Zero-point energy of ²⁸Si¹²C⁺ from local energies

The ⁴Σ⁻ state of ²⁸Si¹²C⁺, not rotating and with electron spin ignored, is modelled in cm⁻¹ on the whole line by

H = −5.801 d²/dx² + V, V = 28560y² + 900y³ + 1200y⁴, y = 1 − e⁻ˣ < 1.

Here x = 1.7(r − 1.824) for a bond length r in Å, and the reduced mass 8.3979 u gives the kinetic coefficient K = 5.801. V was fitted to B3LYP/def2-TZVPP energies from 1.58 to 2.24 Å (rms error 3 cm⁻¹ about its unrounded minimum) and made to keep a single well outside that range; the rounded numbers define H.

Enclose the lowest eigenvalue E₀, and test the spectroscopic formulas for ²⁸Si¹²C⁺ against it. All claims are about this model, not about experiment.

Bounds, including any figure marked "at least", are rounded outwards (lower ones down, upper ones up). Slacks and percentages come from the printed numbers.

Expanding, V = 28560(x² − 0.9685x³ + 0.5781x⁴ + …). Perturbation theory then gives levels Y₀₀ + ωₑ(v + ½) − ωₑxₑ(v + ½)², with ωₑ = 2√(5.801·28560) = 814.067712, ωₑxₑ = 5.171985 and Dunham's constant Y₀₀ = 0.067292.

A Morse curve D(y − η)² has levels (2v + 1)√(KD)(1 − η) − K(v + ½)². With D = 28414 and η = −0.00015, V minus that curve is about −0.0006393 − 8.524y + 146y² + 900y³ + 1200y⁴, which is at least −0.12 (lowest at y = −0.399). So

E₀ ≥ √(5.801·28414)·1.00015 − 5.801/4 − 0.12 ≥ 404.4.

For A = d/dx + W(y), H = K A†A + U with U = V − KW² + K(1 − y)dW/dy, so E₀ ≥ min U. A linear W repeats the Morse comparison. A term wy² in W would cancel the 900y³ at w ≈ 1.11, and keeps U bounded below for |w| < √(1200/5.801) = 14.4. Take

W = −0.48426 + 70.18y + 1.104y²,
U ≈ 405.754 − 0.007346y − 17.88y² + 1.092y³ + 1193y⁴.

U has minima 405.687 at y = −0.087 and 405.687 at y = 0.086, so E₀ ≥ 405.68. That removes 91% of the Morse bound's slack. It is still 0.13 under the best upper bound below, 405.807274. In an uncertified grid solution the discarded K⟨A†A⟩ accounts for 9.8×10⁻⁵ cm⁻¹, and the rest is the mean of U above the bound.

From above, take φ = exp(−69.72x − 70.2e⁻ˣ). Integrating by parts, 140.4⟨yⁿ⁺¹⟩ = (0.96 − n)⟨yⁿ⟩ + n⟨yⁿ⁻¹⟩, so ⟨y⟩ = 0.006838, ⟨y²⟩ = 0.00712055909, ⟨y³⟩ = 4.4657×10⁻⁵ and ⟨y⁴⟩ = 0.000151500. The kinetic energy is 5.801·69.72/2, and

E₀ ≤ ⟨H⟩ ≈ 202.222860 + 203.363168 + 0.040191 + 0.181800, at most 405.80802.

The local energy Hφ/φ ≈ 405.89 − 16.29y − 27.56y² + 900y³ + 1200y⁴ has variance σ² = 1.6303. Also V ≥ 28400y² − 2, which puts E₁ above 1202. Temple's inequality, E₀ ≥ ⟨H⟩ − σ²/(E₁ − ⟨H⟩), then lowers ⟨H⟩ by 1.6303/(1202 − 405.80802) ≈ 0.002048, to E₀ ≥ 405.80597.

Now multiply φ by a polynomial F(y). Any positive ψ gives Barta's bound E₀ ≥ min Hψ/ψ, which is the factorization with W = −ψ′/ψ; a linear program chooses F for it. Temple's bound uses the F of lowest energy (Ritz's). Each slack is the distance below 405.807274, relative to the anharmonic shift |E₀ − ωₑ/2| = 1.23.

degree ≤ | Barta | slack | Temple | slack | Ritz (upper) | time
0 | 366.2 | 3220% | 405.80597 | 0.11% | 405.80802 | 200 ms
2 | 404.82 | 80% | 405.8059 | 0.11% | 405.80797 | 400 ms
4 | 405.59 | 18% | 405.807264 | 0.00081% | 405.807276 | 500 ms
6 | 405.7989 | 0.68% | 405.807273 | 8.1×10⁻⁵% | 405.807274 | 800 ms
8 | 405.80693 | 0.028% | 405.807273 | 8.1×10⁻⁵% | 405.807274 | 1.5 s

Barta's certificate for degree ≤ 6 is F = 1 + 0.004582y + 0.0082y² − 0.3569y³ − 0.639y⁴ − 0.418y⁵ + 0.402y⁶. Its local energy dips to 405.79935 at y = −0.172, 405.79901 at y = −0.018 and 405.79900 at y = 0.123, while φ has an rms width of 0.084 in y. Sturm's theorem shows that neither F nor (H − 405.7989)(Fφ)/φ has a root with y ≤ 1.

Barta's bound passes Temple's for φ alone at degree 8. For ²⁸Si¹²C⁺ the best enclosure is 405.807273 ≤ E₀ ≤ 405.807274 cm⁻¹. Hence ωₑ/2 = 407.03 is too high by at least 1.2, ωₑ/2 − ωₑxₑ/4 = 405.7409 is too low by at least 0.066 and ωₑ/2 − ωₑxₑ/4 + Y₀₀ = 405.808152 is too high by at least 0.00087.

Gaps and ratios use the printed bounds unless stated. Intermediate decimals and uncertified values are each rounded from full precision, but the tested formulas use the printed constants. The final lower bound is the table's at degree 6, and the worked certificates are lower rungs.